Gap of an XYZ ferromagnet at its factorizing field on the dice lattice

Spins ½ sit on the dice lattice (each hub site has 6 neighbours; each rim site has 3 neighbours). H sums a term h over the bonds: P + (1/2)Q, where P projects on 2|↑↑⟩ − 3|↓↓⟩ and Q on the singlet. Bound the least nonzero level Δ in the limit of large tori.

All bounds are rounded outwards (lower ones down, upper ones up). The percentage width comes from the printed bounds.

In Pauli matrices, h = 3/8 − (37/104)XX′ + (11/104)YY′ + (1/8)ZZ′ − (5/52)(Z + Z′). The two uniform products of |↑⟩ ± (√6/3)|↓⟩ have zero energy, and overlap by 1/5 per site.

Upper bounds. Call one ground state's spin 0 and the orthogonal spin 1. Then h gives 01 the energy 37/52 and 11 the energy 1/13, with amplitude 11/52 for 01 ↔ 10 and −√6/13 for 01 ↔ 11. Waves of a few flips become orthogonal to both ground states on large tori. One flip spread evenly over all sites costs 4 × 12/13 = 48/13. The normalized uniform waves of one flip on hub sites, one flip on rim sites and two on bonds have the matrix [[111/26,33√2/52,−6/13], [33√2/52,111/52,−3√2/13], [−6/13,−3√2/13,263/52]], whose lowest level gives Δ ≤ 1.801. The best one-flip Bloch wave found gives Δ ≤ 1.808. Bloch waves of all configurations within 1, 2 moves of one flip (9, 45 per cell, 0.03 s) give 1.801, 1.800, and 99.7% of the best one's weight is on single flips. Allowing up to 4 moves gains nothing in the first 4 digits.

Lower bounds come from H² ≥ γH. In H², products of disjoint bonds are ≥ 0, and adjacent ones obey {h,h′} ≥ −c(h + h′), with c set by the worse parity sector of three spins:
on ↓↑↑, ↑↓↑, ↑↑↓, ↓↓↓: h + h′ = [[29,−13,0,−24], [−13,26,−13,0], [0,−13,29,−24], [−24,0,−24,72]]/52, {h,h′} = [[416,−377,745,−1176], [−377,338,−377,624], [745,−377,416,−1176], [−1176,624,−1176,2592]]/2704, c = 0.2182 ≤ 0.219
Also (1/2)h ≤ h² ≤ h. So each bond is left with γ = 1/2 − 7 × 0.219 ≈ −1.0, which proves nothing.

Knabe's argument squares the star of bonds at each site, which counts each adjacent pair once and each h² twice. The star of 6 at hub sites has gap ≥ 0.63 and the star of 3 at rim sites has gap ≥ 0.58 (a root of 338x³ − 1690x² + 2485x − 939). Then each bond is left with γ = 0.63 + 0.58 − 1, and Δ ≥ 0.21.
The squares of bonds have gap 1. Square each instead, correct the count of h², and pay c for the adjacent pairs left over. Then each bond is left with γ = 2 × 1 − 1 − 3 × 0.219, and Δ ≥ 0.343.

A semidefinite program instead splits H² − γH, sharing out its nearby products and each P and Q among clusters so that every cluster's operator is ≥ 0:
clusters added | shapes so far | unknown weights | Δ ≥ | seconds
three connected sites | 3 | 6 | fails (≈ −0.75) | 0.01
a site with its neighbours and all their mutual bonds | 5 | 13 | 0.536 | 0.1
loops of 4 and 6 sites | 7 | 24 | 1.48 | 0.2
all connected sets of 4 | 13 | 66 | 1.57 | 0.2
all connected sets of 5 | 40 | 376 | 1.727 | 1
two loops with a common bond, up to 7 sites | 42 | 408 | 1.764 | 1
Without the products of disjoint bonds, the last row would give 0.548.

So 1.764 ≤ Δ ≤ 1.800, a width of 2.0% of the upper bound.